Squares of differential operators for a position-dependent mass

(a) On the line, with p = −i d/dx, let H = 3px²p + p² + (1/2)x⁴ + 6x². Enclose E₀, the infimum of ⟨H⟩.
(b) As in (a), with H = 3px²p + p² + 2x⁴ + 6x².
(c) As in (a), with H = 3px²p + p² + 6x⁴ + 6x².

Bounds are rounded outwards (lower ones down, upper ones up). Gaps and percentages come from the rounded numbers as printed.

(a) H is real, so take ψ real. Products are reduced by parts: ∫fψψ′ = −½∫f′ψ².

The squares
  (1/2)‖x²ψ‖² = ⟨(1/2)x⁴⟩
  3‖xψ′‖² = ⟨3px²p⟩
  ‖ψ′ + (12/5)xψ‖² = ⟨p² + (144/25)x² − 12/5⟩
  (6/25)‖xψ‖² = ⟨(6/25)x²⟩
add up to ⟨H − 12/5⟩, so E₀ ≥ 12/5 = 2.4.

Mixing xψ′ into the squares does better:
  (1/2)‖x²ψ + (9/4)xψ′ + ψ‖² = ⟨(81/32)px²p + (1/2)x⁴ − (19/8)x² − 5/8⟩
  (15/32)‖xψ′ + (8/15)ψ‖² = ⟨(15/32)px²p − 7/60⟩
  ‖ψ′ + (23/8)xψ‖² = ⟨p² + (529/64)x² − 23/8⟩
  (7/64)‖xψ‖² = ⟨(7/64)x²⟩
These add up to ⟨H − 217/60⟩, so E₀ ≥ 217/60 > 3.61.

The state e^(−3x²/2) has ⟨px²p⟩ = 3/4, ⟨p²⟩ = 3/2, ⟨x⁴⟩ = 1/12 and ⟨x²⟩ = 1/6, so E₀ ≤ 9/4 + 3/2 + 1/24 + 1 = 115/24 < 4.80.

So 3.61 ≤ E₀ ≤ 4.80, a gap of 40% of the height above the least value of H's Weyl symbol (2.98). Numerically (uncertified) E₀ ≈ 4.475. On the same scale the lower bounds 2.40 and 3.61 miss it by 70% and 29%, and the upper by 11%.

(b) The squares
  2‖x²ψ − (1/3)ψ‖² = ⟨2x⁴ − (4/3)x² + 2/9⟩
  3‖xψ′‖² = ⟨3px²p⟩
  ‖ψ′ + (8/3)xψ‖² = ⟨p² + (64/9)x² − 8/3⟩
  (2/9)‖xψ‖² = ⟨(2/9)x²⟩
add up to ⟨H − 22/9⟩, so E₀ ≥ 22/9 > 2.44.

Mixing xψ′ into the squares does better:
  2‖x²ψ + (6/5)xψ′ + (2/5)ψ‖² = ⟨(72/25)px²p + 2x⁴ − (28/5)x² − 16/25⟩
  (3/25)‖xψ′ + (1/3)ψ‖² = ⟨(3/25)px²p − 2/75⟩
  ‖ψ′ + (17/5)xψ‖² = ⟨p² + (289/25)x² − 17/5⟩
  (1/25)‖xψ‖² = ⟨(1/25)x²⟩
These add up to ⟨H − 61/15⟩, so E₀ ≥ 61/15 > 4.06.

The state e^(−3x²/2) has ⟨px²p⟩ = 3/4, ⟨p²⟩ = 3/2, ⟨x⁴⟩ = 1/12 and ⟨x²⟩ = 1/6, so E₀ ≤ 9/4 + 3/2 + 1/6 + 1 = 59/12 < 4.92.

So 4.06 ≤ E₀ ≤ 4.92, a gap of 27% of the height above the least value of H's Weyl symbol (3.19). Numerically (uncertified) E₀ ≈ 4.689. On the same scale the lower bounds 2.44 and 4.06 miss it by 71% and 20%, and the upper by 7.2%.

(c) The squares
  6‖x²ψ − (1/4)ψ‖² = ⟨6x⁴ − 3x² + 3/8⟩
  3‖xψ′‖² = ⟨3px²p⟩
  ‖ψ′ + 3xψ‖² = ⟨p² + 9x² − 3⟩
add up to ⟨H − 21/8⟩, so E₀ ≥ 21/8 > 2.62.

Mixing xψ′ into the squares does better:
  6‖x²ψ + (7/10)xψ′ + (13/60)ψ‖² = ⟨(147/50)px²p + 6x⁴ − 10x² − 377/600⟩
  (3/50)‖xψ′ − (1/6)ψ‖² = ⟨(3/50)px²p + 7/600⟩
  ‖ψ′ + 4xψ‖² = ⟨p² + 16x² − 4⟩
These add up to ⟨H − 277/60⟩, so E₀ ≥ 277/60 > 4.61.

The state e^(−3x²/2) has ⟨px²p⟩ = 3/4, ⟨p²⟩ = 3/2, ⟨x⁴⟩ = 1/12 and ⟨x²⟩ = 1/6, so E₀ ≤ 9/4 + 3/2 + 1/2 + 1 = 21/4 = 5.25.

So 4.61 ≤ E₀ ≤ 5.25, a gap of 18% of the height above the least value of H's Weyl symbol (3.57). Numerically (uncertified) E₀ ≈ 5.068. On the same scale the lower bounds 2.62 and 4.61 miss it by 69% and 13%, and the upper by 5.1%.